H in a harmonic wire: bounding the mean inverse radius from both sides by a moment bootstrap

An electron moves at distance r from a charge 1 fixed at the origin, and at distance ρ from the z axis. A harmonic trap centred on the origin has frequency 0 along z and 2.5 across. E is the ground-state energy. In atomic units
  H = −∇²/2 + V, with V = 25ρ²/8 − 1/r.
Take it as known from a trial state that E ≤ 1.11961. The trial state's other means are not bounds, however. The task is to bound the mean inverse radius in the exact state, without a basis set.

The configurations are 0 ≤ ρ ≤ r. The lowest state is unique and has no nodes, so it is a function of r and ρ. With Δ = ∇²,
  |∇r|² = 1, |∇ρ|² = 1, ∇r·∇ρ = ρ/r, Δr = 2/r, Δρ = 1/ρ.
The quantity to bound is the mean of O = 1/r. In the trial state, which comes from a large variational calculation, this mean is about 1.830 (computed).

Let ψ be the lowest state, ⟨X⟩ the mean of X with weight |ψ|², and g = ∇ ln ψ. For any function f, ⟨f(H − E)⟩ = 0, which after integrating by parts reads
  ⟨f|g|²/2 + f(V − E) − Δf/4⟩ = 0.
For any vector field Y, integrating by parts gives
  ⟨Y·g + div Y/2⟩ = 0,
where div(h∇v) = ∇h·∇v + hΔv. Here Y and ∇f must stay bounded near the charges, have no jumps, and grow at most like a power, so that no boundary term is left. The bootstrap keeps a few of these identities, forgets that they come from a wave function, and allows any probability distribution of the configuration and of g that satisfies them. The bound is the most extreme mean of any allowed distribution. An identity that this distribution already satisfies can't improve it alone. One that it violates may not either, if other distributions tie with it. To prove a bound, add the identities with multipliers, so that f and Y become sums, and κ multiplies the virial theorem, ⟨|g|²/2 − V′/2⟩ = 0, where V′ is the derivative of V with respect to a dilation, which multiplies each term by its degree in length. Completing the square in g gives
  ⟨f(V − E) − κV′/2 − Δf/4 + div Y/2 − |Y|²/(2(f + κ))⟩ ≤ 0, provided that f ≥ 0 and f + κ ≥ 0.
As f ≥ 0, this stays true with E raised to 1.11961. Call the function in these brackets U. Then if O + U ≥ C everywhere, ⟨O⟩ ≥ C, and if O − U ≤ C everywhere, ⟨O⟩ ≤ C. “Proved” means that this was verified rigorously for all configurations by Bernstein subdivision. Proved bounds are rounded outwards. Limits are for ε → 0⁺, and a vanishing probability can still add to a mean that is large there. The distributions are rounded, so they meet even the kept identities only to within about 3% of their terms.

Each round scans a list of 17 simple identities for single additions, taking each f with its matching Y. It also looks for groups, by adding all the identities up to some degree and, if they gain, dropping the least useful in turn. It sets aside additions that gain too little, are numerically doubtful, or would bring more than 6 new identities or 14 in all. Of the rest it keeps the one with the largest estimate of ln(old gap/new gap)/(n + 1), even if another has a better bound. Here n is the number of identities added, and the gap is to the trial state's mean of O. Any other additions shown are picked afterwards, and only if their bounds are worse and don't nearly tie. The tests on the distributions also come afterwards, and play no part in the choice.

First the lower bound. Start with (1) and (2):
  (1) f = 1: ⟨|g|²⟩/2 + 25⟨ρ²⟩/8 − ⟨1/r⟩ − E = 0.
  (2) Y = ∇r: ⟨∇r·g⟩ + ⟨1/r⟩ = 0.
These alone give nothing beyond the range of O itself (computed).

Round 1. Some of the candidate identities:
  (3) f = r²: ⟨r²|g|²⟩/2 − 3/2 − ⟨r⟩ + 25⟨r²ρ²⟩/8 − E⟨r²⟩ = 0.
  (4) Y = r²∇r: ⟨r²∇r·g⟩ + 2⟨r⟩ = 0.
  (5) The virial theorem, from ⟨[H, G]⟩ = 0 for the generator G of dilations: ⟨|g|²⟩/2 − ⟨1/r⟩/2 − 25⟨ρ²⟩/8 = 0.
  (6) Y = ρ∇ρ: ⟨ρ∇ρ·g⟩ + 1 = 0.
  (7) f = r: ⟨r|g|²⟩/2 − ⟨1/r⟩/2 − 1 + 25⟨rρ²⟩/8 − E⟨r⟩ = 0.
  (8) Y = r∇r: ⟨r∇r·g⟩ + 3/2 = 0.
Adding identities to those kept so far would give (computed):
  (3) and (4): no gain (meaning under about 1% of what is left to gain)
  (5): no gain
  (6): ⟨O⟩ ≥ 1.38
  (7) and (8): no gain
Keep (6). With f = 1 and Y = 2.5ρ∇ρ, ⟨O⟩ ≥ 1.38 is proved.
The allowed distribution with the smallest ⟨O⟩ is about this one (computed), which no wave function has:
  probability 0.735 at r = 0.73, ρ = 0.73 (perpendicular to the axis), with g = −1.83∇ρ
  probability 0.18 at r = 50, ρ = 0 (along the axis), with g = 0
  probability 0.064 at r = 0.4, ρ = 0.3 (at 49° to the axis), with g = −0.75∇ρ
  probability 0.021 at r = 0.1, ρ = 0 (along the axis), with g = 0

Round 2. Some of the candidate identities, tested on this distribution with E = 1.11961:
  (7) as above.
    Here the left side is 0.9 − 0.7 − 1.0 + 0.9 − 10.7 ≈ −10.6.
  (8) as above.
    Here the left side is −1.00 + 1.50 ≈ 0.50.
  (9) Y = rρ∇ρ: ⟨rρ∇ρ·g⟩ + ⟨r⟩ + ⟨ρ²/r⟩/2 = 0.
    Here the left side is −0.72 + 9.56 + 0.28 ≈ 9.12.
  (3) as above.
    Here the left side is 0.7 − 2 − 10 + 0.7 − 504 ≈ −515.
  (4) as above.
    Here the left side is −0.7 + 19.1 ≈ 18.4.
  (5) as above.
    Here the left side is 1.25 − 0.69 − 1.24 ≈ −0.68.
Adding identities to those kept so far would give (computed):
  (7), (8) and (9): ⟨O⟩ ≥ 1.80
  (3) and (4): no gain
  (5): ⟨O⟩ ≥ 1.49
Keep (7), (8) and (9). Leaving one of them out would give, for example (computed):
  (7) and (8) alone: no gain
  (7) and (9) alone: no gain
With f = 1.9784 + 1.68r and Y = (1.867 + 2.79r)∇r + (2.14ρ + 4.2rρ)∇ρ, ⟨O⟩ ≥ 1.798 is proved.
The allowed distribution with the smallest ⟨O⟩ is about this one (computed), which no wave function has:
  probability 0.52 at r = 0.46, ρ = 0.04 (at 5° to the axis), with g = −1.15∇r − 0.059∇ρ
  probability 0.4 at r = 0.657, ρ = 0.657 (perpendicular to the axis), with g = −1.2∇r − 1.04∇ρ
  probability 0.08 at r = 1.34, ρ = 1.34 (perpendicular to the axis), with g = −1.33∇r − 2.46∇ρ
  probability 0.14ε at r = 1/ε, ρ = 0 (far away, along the axis), with g = −1.66∇r

Round 3. Some of the candidate identities, tested on this distribution with E = 1.11961:
  (5) as above.
    Here the left side is 1.93 − 0.90 − 0.99 ≈ 0.04.
  (3) as above.
    Here the left side tends to +∞.
  (4) as above.
    Here the left side tends to −∞.
  (10) Y = r²ρ∇ρ: ⟨r²ρ∇ρ·g⟩ + ⟨r²⟩ + ⟨ρ²⟩ = 0.
    Here the left side tends to +∞.
Adding identities to those kept so far would give (computed):
  (5): ⟨O⟩ ≥ 1.801
  (3) and (4): no gain
  (3), (5) and (10): ⟨O⟩ ≥ 1.824
Keep (3), (5) and (10). Leaving one of them out would give, for example (computed):
  (3) and (10) alone: ⟨O⟩ ≥ 1.818
  (3) and (5) alone: ⟨O⟩ ≥ 1.801
With f = 2.6675 + 2.077r + 0.042r², Y = (2.8256 + 3.72r)∇r + (2.665ρ + 5.3rρ + 0.09r²ρ)∇ρ and κ = 0.22, ⟨O⟩ ≥ 1.8236 is proved.
The allowed distribution with the smallest ⟨O⟩ is left out, because once rounded it would make an addition that gains look useless.

Round 4. Some of the candidate identities:
  (11) Y = ρ²∇r: ⟨ρ²∇r·g⟩ + 2⟨ρ²/r⟩ = 0.
  (12) Y = ρ³∇ρ: ⟨ρ³∇ρ·g⟩ + 2⟨ρ²⟩ = 0.
  (13) f = rρ²: ⟨rρ²|g|²⟩/2 − ⟨r⟩ − 3⟨ρ²/r⟩/2 − ⟨ρ²⟩ + 25⟨rρ⁴⟩/8 − E⟨rρ²⟩ = 0.
  (14) Y = rρ²∇r: ⟨rρ²∇r·g⟩ + 5⟨ρ²⟩/2 = 0.
Adding identities to those kept so far would give (computed):
  (4): ⟨O⟩ ≥ 1.8240
  (13) and (14): ⟨O⟩ ≥ 1.8241
  (12): no gain
  (11): no gain
  (11), (12), (13) and (14): ⟨O⟩ ≥ 1.8263
Keep (11), (12), (13) and (14). Leaving one of them out would give, for example (computed):
  (11), (12) and (13) alone: ⟨O⟩ ≥ 1.8240
  (11), (12) and (14) alone: ⟨O⟩ ≥ 1.8253
With f = 2.7677 + 2.1776r + 0.032r² + 0.007rρ², Y = (2.9873 + 3.71r + 0.193ρ² + 0.3rρ²)∇r + (3.004ρ + 5.3rρ + 0.08r²ρ − 0.26ρ³)∇ρ and κ = 0.25, ⟨O⟩ ≥ 1.8261 is proved.

Now the upper bound. Start with (1) and (2).
With f = 0.6 and Y = 1.6∇r, ⟨O⟩ ≤ 2.81 is proved.

Round 1. Adding identities to those kept so far would give (computed):
  (6): ⟨O⟩ ≤ 2.49
  (5): ⟨O⟩ ≤ 2.05
  (7) and (8): no gain
  (3) and (4): no gain
Keep (5). With f = 0.4, Y = 1.6∇r and κ = 0.4, ⟨O⟩ ≤ 2.05 is proved.
The allowed distribution with the largest ⟨O⟩ is about this one (computed), which no wave function has:
  probability 0.66 at r = 1, ρ = 0 (along the axis), with g = −2∇r
  probability 0.34 at r = 1, ρ = 1 (perpendicular to the axis), with g = −2∇r
  probability ε at r = ε, ρ = 0 (at the origin, along the axis), with g = −2∇r

Round 2. Some of the candidate identities, tested on this distribution with E = 1.11961:
  (15) f = ρ²: ⟨ρ²|g|²⟩/2 − 1 − ⟨ρ²/r⟩ + 25⟨ρ⁴⟩/8 − E⟨ρ²⟩ = 0.
    Here the left side is 0.68 − 1.00 − 0.34 + 1.06 − 0.38 ≈ 0.02.
  (11) as above.
    Here the left side is −0.680 + 0.680 ≈ 0.000.
  (6) as above.
    Here the left side is −0.68 + 1.00 ≈ 0.32.
Adding identities to those kept so far would give (computed):
  (6): no gain
  (6), (11) and (15): ⟨O⟩ ≤ 1.961
Keep (6), (11) and (15). Leaving one of them out would give, for example (computed):
  (11) and (15) alone: no gain
  (6) and (15) alone: no gain
With f = 1.147 + 0.11ρ², Y = (2.37 + 0.9ρ²)∇r + 1.2ρ∇ρ and κ = 0.44, ⟨O⟩ ≤ 1.966 is proved.
The allowed distribution with the largest ⟨O⟩ is about this one (computed), which no wave function has:
  probability 0.45 at r = 0.86, ρ = 0.86 (perpendicular to the axis), with g = −1.82∇r − 0.619∇ρ
  probability 0.35 at r = 1/ε, ρ = 0 (far away, along the axis), with g = −1.49∇r
  probability 0.2 at r = 0.14, ρ = 0.14 (perpendicular to the axis), with g = −1.5∇r − 0.11∇ρ

Round 3. Some of the candidate identities, tested on this distribution with E = 1.11961:
  (7) as above.
    Here the left side tends to −∞.
  (3) as above.
    Here the left side tends to −∞.
  (10) as above.
    Here the left side tends to +∞.
  (12) as above.
    Here the left side is −0.699 + 0.673 ≈ −0.026.
  (8) as above.
    Here the left side tends to −∞.
Adding identities to those kept so far would give (computed):
  (3), (7) and (10): ⟨O⟩ ≤ 1.912
  (12): ⟨O⟩ ≤ 1.955
  (7) and (8): no gain
Keep (3), (7) and (10). Leaving one of them out would give, for example (computed):
  (3) and (10) alone: no gain
  (3) and (7) alone: no gain
With f = 2.116 − 0.46r + 0.13r² + 0.27ρ², Y = (3.12 + 1.3ρ²)∇r + (2.3ρ + 0.15r²ρ)∇ρ and κ = 0.4, ⟨O⟩ ≤ 1.914 is proved.
One more round was tried, but did not end in a better proved bound.

Together, 1.8261 ≤ ⟨O⟩ ≤ 1.914.